The magnetization curve of the spin-(½, 3/2) XXZ chain with single-ion anisotropy

Each cell n ∈ ℤ has spins aₙ and bₙ of lengths ½ and 3/2 (ħ = 1), and

H = H₀ − h Sᶻ_total, with H₀ = Σₙ [aˣₙbˣₙ + aʸₙbʸₙ + bˣₙaˣₙ₊₁ + bʸₙaʸₙ₊₁ + 3 (aᶻₙbᶻₙ + bᶻₙaᶻₙ₊₁) − 0.5 (bᶻₙ)²].

Bound M, the ground state's Sᶻ per cell, for h ≥ 0.

Bounds on energies, M and h are rounded outwards (lower ones down, upper ones up). Widths come from the printed bounds.

Let e(h) be the ground-state energy per cell. At h = 8.25, the translates of

K = aˣ₁bˣ₁ + aʸ₁bʸ₁ + bˣ₁aˣ₂ + bʸ₁aʸ₂ + 2.5 aᶻ₁bᶻ₁ + 0.5 aᶻ₂bᶻ₂ + 3 bᶻ₁aᶻ₂ − 0.5 (bᶻ₁)² − 3.75 aᶻ₁ − 4.5 aᶻ₂ − 8.25 bᶻ₁

add up to H. The lowest sectors of K begin at −14.005 for total Sᶻ = 0 (14 states), −13.875 for 1 (12), −14.0309 for 2 (8) and −13.990 for 3 (4). So e(8.25) ≥ −14.0309.

Below, L ≤ e comes in the same way from clusters of up to seven spins, with the best added operator that cancels between translates. These are separate certificates, which are not printed, and L(8.25) = −14.0243 improves on the bound from K. A matrix-product state with ⟨H₀⟩ ≤ ε and magnetization m (both rounded safely) gives e ≤ U = ε − hm, rounded up. Reversing all spins shows that M ≥ 0 for h > 0. A ground state at h is a trial state at h′, so (h′ − h)M ≤ U(h) − L(h′), and the best h′ on each side gives the last column. A cluster certificate proves M = 2 for h > 9.406.

h | ε | m | U | L | proved M
0 | −5.77429 | 1 | −5.77429 | −5.7743 | within ±1.01
0.75 | −5.77429 | 1 | −6.52429 | −6.5243 | 0.99998 to 1.00001
1.5 | −5.77429 | 1 | −7.27429 | −7.2743 | 0.99999 to 1.00001
2.25 | −5.77429 | 1 | −8.02429 | −8.0243 | 0.99999 to 1.00001
3 | −5.77429 | 1 | −8.77429 | −8.7743 | 0.99999 to 1.00001
3.75 | −5.77429 | 1 | −9.52429 | −9.5243 | 0.99999 to 1.00001
4.5 | −5.77429 | 1 | −10.27429 | −10.2743 | 0.99999 to 1.00001
5.25 | −5.77429 | 1 | −11.02429 | −11.0243 | 0.99999 to 1.00001
6 | −5.77429 | 1 | −11.77429 | −11.7743 | 0.99999 to 1.00001
6.75 | −5.77429 | 1 | −12.52429 | −12.5243 | 0.99999 to 1.00001
7.5 | −5.77429 | 1 | −13.27429 | −13.2743 | 0.99999 to 1.00002
8.25 | −5.77429 | 1 | −14.02429 | −14.0243 | 0.999 to 1.039
9 | −2.9656 | 1.3147 | −14.7979 | −14.8035 | 1.03 to 1.77
9.75 | 3.375 | 2 | −16.125 | −16.125 | 2

The trial energy −5.77429 − h exceeds L(0) by at most 0.00001 and L(8.25) by at most 0.00001, so 1 − 0.00001/h ≤ M ≤ 1 + 0.00001/(8.25 − h) in between. For 2.0625 ≤ h ≤ 6.1875, this keeps M within 0.99999 to 1.00001, where 1 is 1/2 of saturation. The trial state at h = 0 has, averaged over n, ⟨aᶻₙ⟩ = −0.485, ⟨bᶻₙ⟩ = 1.485, ⟨aˣₙbˣₙ + aʸₙbʸₙ⟩ = −0.149, ⟨bˣₙaˣₙ₊₁ + bʸₙaʸₙ₊₁⟩ = −0.149, ⟨aᶻₙbᶻₙ⟩ = −0.728, ⟨bᶻₙaᶻₙ₊₁⟩ = −0.728 and ⟨(bᶻₙ)²⟩ = 2.220.

At h = 4.5, the rows 0 and 8.25 give (−5.7743 + 10.27429)/4.5 ≤ M ≤ (−10.27429 + 14.0243)/3.75. That interval depends on the cluster (a run of sites in the order a₁, b₁, a₂, …) as follows. The row a₁…b₂ beats the −14.0309 of K on the same cluster, because K has only simple weights and no other added operator.

best of up to three clusters of each length, by the sum of both L | L(0) | L(8.25) | M(4.5) | width, as a part of saturation | time
a₁b₁a₂ | −5.908 | −14.031 | 0.970 to 1.002 | 1.6% | 0.07 s
a₁…b₂ | −5.7759 | −14.0259 | 0.99964 to 1.00043 | 0.040% | 0.1 s
a₁…a₃ | −5.77436 | −14.02439 | 0.99998 to 1.00003 | 0.0025% | 0.2 s
a₁…b₃ | −5.77432 | −14.02432 | 0.99999 to 1.00001 | 0.0010% | 0.9 s
first table (up to 7 spins) | −5.7743 | −14.0243 | 0.99999 to 1.00001 | 0.0010% | 6 s

The rounded table can't prove an exactly flat plateau, but it limits how wide one can be. A state of magnetization M has ⟨H₀⟩ ≥ L + hM for every row of the first table. To be a ground state it must lie at or below every trial energy, which is possible only between the fields listed here for chosen values of M.

M | ⟨H₀⟩ ≥ | lowest h | highest h
0 | −5.7743 | 0 | (−5.77429 + 5.7743)/1 ≤ 0.01
1 | −5.7743 | 0 | (−2.9656 + 5.7743)/(1.3147 − 1) ≤ 8.93